An acceptor in a spherical valence band under uniaxial strain

The Luttinger parameters are γ₁ = 1 and γ₂ = γ₃ = 0.35. With spin-3/2 matrices J, in effective atomic units, H = 0.9375p² − 0.35(p·J)² + J_z² − 1/r. Enclose E, the lowest level with F_z = L_z + J_z = 5/2 and odd parity, in the 3D continuum.

Bounds are rounded outwards (lower ones down, upper ones up). Gaps and percentages come from the printed numbers.

The bands' inverse masses are 0.3 and 1.7. At p = 0 the states J_z = 3/2, 1/2, −1/2, −3/2 have energies 2.25, 0.25, 0.25 and 2.25, so the lowest edge is E₀ = 0.25. The kinetic energy is ½p·Gp for a 12×12 matrix G, whose symmetric choice has eigenvalues −0.4 (×4), 1.35 (×6) and 2.75 (×2). The momenta commute, so 0.7iε_abc J_c can be added to G_ab for free, which makes them 0.3 (×10) and 4.5 (×2).

The kinetic energy is at least 0.15p², and the sector's lowest Coulomb level has n = 2, so E ≥ −1/(2·0.3·2²) + 0.25 ≥ −0.16667. From above, the trial function r e^(−λr) with nℓ, m, spin = 2p, 1, 3/2 has ⟨H⟩ = 0.57λ² − 0.5λ + 2.25, and λ = 0.44 gives E ≤ 2.14036.

To prove E ≥ ε, show that H − ε has no negative eigenvalue. For a share t of the kinetic energy, write H − ε = [t(p² + λ²)/2 − 1/r] + W. The bracket is diagonal in the Sturmians, which are Coulomb functions with the common exponent λ and ⟨1/r⟩ = 1. Its entries are tλn − 1, with n = radial nodes + ℓ + 1, so only the first few are negative. W is a sum of squares ‖Xψ‖². Projecting each Xψ on a few Sturmians can only lower it, and leaves a finite matrix (Bazley–Fox).

Take t = 0.29, λ = 1.3 and ε = 0.00494, so that W = ½p·(G − 0.29)p + diag(2.00001, 0.00001, 0.00001, 2.00001). Drop the last term, which is positive. Let c₁ to c₆ be ψ's coefficients on (nℓ, m, spin) = (2p, 1, 3/2), (3p, 1, 3/2), (4p, 1, 3/2), (4f, 3, −1/2), (4f, 2, 1/2), (4f, 1, 3/2). The bracket is nonnegative on all others, and on these it gives
  −0.246c₁² + 0.131c₂² + 0.508c₃² + 0.508c₄² + 0.508c₅² + 0.508c₆².
Projected on n ≤ 3, the term in p·(G − t)p adds
  0.9216(c₁ + 0.002351c₂ − 0.3147c₃ + 0.8552c₄ − 0.6982c₅ + 0.3824c₆)²
  + 0.006495(c₂ + (√10/5)c₃ − (14√3/85)c₄ + (14√2/85)c₅ − 0.1276c₆)²
  + 0.003250(c₃)²
  + 0.01778(c₄ − (14√6/93)c₅ + (14√5/155)c₆)²
  + 0.01269(c₅ − 0.1267c₆)²
  + 0.01043(c₆)².
The sum has the diagonal 0.676, 0.138, 0.605, 1.20, 0.973, 0.654. Eliminating c₆ down to c₁ gives the pivots 0.654, 0.878, 0.836, 0.540, 0.137, 0.015. With no negative pivots, E ≥ 0.00494.

Now every square is projected on n ≤ N + 1 and ℓ ≤ max ℓ + 1. The upper bound is Rayleigh–Ritz's on n ≤ N, with its own λ, and both are checked in interval arithmetic.
N | max ℓ | functions | λ | t | lower | upper | gap/binding | seconds, given λ
2 | 1 | 1 | 0.95 | 0.294 | 0.11 | 2.2 | 48 | 0.1
3 | 2 | 2 | 0.8 | 0.29 | 0.14 | 2.2 | 47 | 0.2
4 | 3 | 6 | 0.7 | 0.29 | 0.171 | 0.2086 | 0.86 | 0.2
6 | 5 | 18 | 0.6 | 0.26 | 0.2030 | 0.20666 | 0.084 | 0.1
8 | 6 | 34 | 0.5 | 0.29 | 0.20620 | 0.20660 | 0.0092 | 0.2
11 | 7 | 74 | 0.6 | 0.24 | 0.206405 | 0.2064555 | 0.0012 | 0.2
15 | 8 | 122 | 0.5 | 0.29 | 0.2064416 | 0.2064545 | 3.0e-4 | 0.3
21 | 9 | 242 | 0.6 | 0.24 | 0.2064459 | 0.20644781 | 4.4e-5 | 0.5
29 | 11 | 442 | 0.6 | 0.24 | 0.206447416 | 0.206447490 | 1.7e-6 | 1
37 | 13 | 698 | 0.6 | 0.24 | 0.2064474719 | 0.2064474754 | 8.0e-8 | 3
The binding energy obeys 0.0435525246 ≤ E₀ − E ≤ 0.0435525281, and relative gaps use its lower end. The earlier lower bounds fall short of the best upper one by 857% (heaviest mass) and 463% (the worked projection).

Keeping only the lowest angular momenta, at N = 21 and the same λ, with t searched afresh:
max ℓ | its weight in ψ at N = 37 (uncertified) | lower | upper
1 | 4.5e-4 | none found | 2.1404
3 | 0.9644 | 0.157 | 0.2085
5 | 0.0337 | 0.2044 | 0.20658
7 | 0.0014 | 0.206406 | 0.2064544

The best Ritz function's moments (uncertified), with the first trial's in brackets, are ⟨1/r⟩ ≈ 0.0899 (0.220), ⟨r⟩ ≈ 12.7 (5.68), ⟨p²⟩ ≈ 0.133 (0.194), ⟨J_z⟩ ≈ −0.499 (1.50) and ⟨J_z²⟩ ≈ 0.251 (2.25).

Other levels, bounded the same way:
sector | level | lower | upper | level − E ≥ | ≤
F_z = 3/2, even | 1 | 0.171601 | 0.171621 | −0.034847 | −0.034826
F_z = 1/2, even | 1 | −0.48199 | −0.48185 | −0.68844 | −0.68829
F_z = 3/2, odd | 1 | 0.074904 | 0.074912 | −0.131544 | −0.131535

Varying the coefficient of J_z²:
coefficient of J_z² | E₀ | binding at least | at most
0 | 0 | 0.230275 | 0.230280
0.5 | 0.125 | 0.045216 | 0.045217
1 | 0.25 | 0.043552 | 0.043553
2 | 0.5 | 0.042898 | 0.042899
4 | 1 | 0.042601 | 0.042602